Temple's bound for an excited level of LiH₁₀¹²⁺ as a centred pentagonal antiprism

Nucleus 1 (charge 3) is at (0,0,0); nuclei 2–6 (charge 1) are at height z = 0.96, 1.02 from the z axis, at azimuths 0°, 72°, …, 288°; nuclei 7–11 (charge 1) are at height z = −0.96, 1.02 from the z axis, at azimuths 36°, 108°, …, 324°. They are held fixed. An electron in ℝ³, at distances r₁, …, r₁₁ from them, has H = −½Δ − 3/r₁ − 1/r₂ − … − 1/r₁₁ in atomic units. We enclose the lowest level E that transforms like z under D₅d, about the centroid, from a trial function's mean ⟨H⟩ and variance σ².

Bounds are rounded outwards (lower ones down, upper ones up), and gaps come from the printed numbers. Each basis's ⟨H⟩ and Eckart's numerator are rounded up, and ρ and Eckart's denominator down.

The point group D₅d makes the sites within {2–11} equivalent. The distances, which the sums use unrounded, are
site | to 1 | to 2–11 | others' charge/distance, summed
1 | – | 1.40 (×10) | 7.14
2 | 1.40 | 1.20 (×2), 1.94 (×2), 2.02 (×2), 2.53 (×2), 2.80 | 6.98

All trial functions below have E's symmetry. If ρ is at most the next level of that symmetry, then ⟨(H−E)(H−ρ)⟩ ≥ 0, so E ≥ ⟨H⟩ − σ²/(ρ − ⟨H⟩) once ⟨H⟩ < ρ. Birman–Schwinger with N Sturmian shells on each of the 11 sites and a bounded tail certifies these floors under the first three such levels:
N | lowest | second | third | time
2 | −12.7 | −11.8 | −10.4 | 20 ms
4 | −8.47 | −6.20 | −5.42 | 10 ms
6 | −8.15 | −5.30 | −4.61 | 20 ms
8 | −8.13 | −5.23 | −4.54 | 60 ms
12 | −8.13 | −5.22 | −4.53 | 0.2 s
18 | −8.120 | −5.210 | −4.524 | 3.1 s
So take ρ = −5.21.

As a first trial function u, add up
e^(−0.4rᵢ²) + 10e^(−2rᵢ²) + e^(−12rᵢ²) for i = 2–6, and its negative for i = 7–11.
With T = −½Δ and V = T − H, normalized u has ⟨T⟩ = 1.64, ⟨V⟩ = 9.01, ‖Tu‖² = 5.80, 2⟨Tu,Vu⟩ = 34.30 and ⟨V²⟩ = 85.65. So ⟨H⟩ is in [−7.37, −7.36] and σ² = ‖Hu‖² − ⟨H⟩² ≈ 5.80 − 34.30 + 85.65 − 54.19, from unrounded integrals, is at most 2.97, which gives E ≥ −7.37 − 2.97/2.15 ≥ −8.76.

Now give each site Gaussians with exponents 0.04×2.5ʲ, j = 0–32 for s, 0–16 for p, 0–7 for d and 2–5 for f, and keep their combinations of that symmetry; the interval integrals take 32 s. Temple uses the Ritz vector, and Lehmann's bound is Temple's maximized over the basis, which grows in j or in angular momentum, whichever gives the smaller σ². The split is the percentage of σ² within 0.06 of a site, from 0.06 to 0.6, and beyond 0.6 (uncertified).
basis | size | ⟨H⟩ | σ² ≤ | split | Temple | Lehmann | its gap/(−E)
s, j≤4 | 5 | −7.475 | 2.89 | 16/44/40 | −8.76 | −8.59 | 14%
sp, j≤4 | 20 | −8.080 | 1.09 | 28/62/10 | −8.46 | −8.45 | 4.6%
sp, j≤7 | 32 | −8.1174 | 0.298 | 82/16/2 | −8.220 | −8.184 | 0.82%
sp, j≤11 | 48 | −8.1178 | 0.0648 | 73/15/12 | −8.141 | −8.138 | 0.25%
sp, j≤16 | 68 | −8.11785 | 0.0236 | 28/39/33 | −8.1260 | −8.1227 | 0.060%
spd, j≤16 | 92 | −8.11865 | 0.00979 | 57/20/23 | −8.1221 | −8.1213 | 0.033%
spdf, j≤16 | 112 | −8.11879 | 0.00515 | 98/1/1 | −8.1206 | −8.1203 | 0.019%
spdf, j≤21 | 117 | −8.118799 | 0.000617 | 83/7/10 | −8.11902 | −8.11901 | 0.0026%
spdf, j≤26 | 122 | −8.1187990 | 0.000166 | 35/27/38 | −8.118857 | −8.118848 | 0.00060%
spdf, j≤32 | 128 | −8.1187990 | 0.000117 | 8/39/53 | −8.118840 | −8.118831 | 0.00039%
In the last row Temple's bound is 0.000117/2.91 ≈ 4.0×10⁻⁵ under ⟨H⟩, and beats the Sturmian floor −8.120.

Raising the top exponent from 93132 to 9.1×10⁶ divides σ² by 8.3 and lifts Temple's bound by 0.0016, while the unrounded ⟨H⟩ moves by 2×10⁻⁹. In the row sp, j≤16, Lehmann's vector cuts Temple's error, measured from −8.1187990, 1.8-fold although only 89% of it is the wanted state; 11% is the last row's second Ritz state, at −5.21.

Leaving out some of the 128 functions moves the two unrounded bounds as follows:
left out | ⟨H⟩ rises by | Lehmann falls by
j>11 | 1.9×10⁻⁶ | 0.0048
exponents up to 0.1 | 1.2×10⁻⁸ | 2.7×10⁻⁷
p | 0.019 | 0.0061
d | 0.00018 | 0.00069
f | 0.00014 | 0.00029
those on {1} | 0.0091 | 0.0013
those on {2–11} | 0.055 | 0.22

The second level's floor from N = 2, −11.8, is under E itself and can't serve as ρ. With ρ = −6.2 from N = 4, Temple's last gap would be 6.1×10⁻⁵ in place of 4.0×10⁻⁵. Lehmann's method with two levels under ρ = −4.53 gives E ≥ −8.118826. Its floor for the second level of this symmetry, with the second Ritz value, puts that level in [−5.20884, −5.20846], which is [2.90995, 2.91037] above E. By Eckart's inequality, at most (⟨H⟩ − E)/(ρ − E) ≤ 2.7×10⁻⁵/2.90 ≤ 9.4×10⁻⁶ of the last Ritz vector's squared norm lies outside the true state. Altogether −8.118826 ≤ E ≤ −8.118799.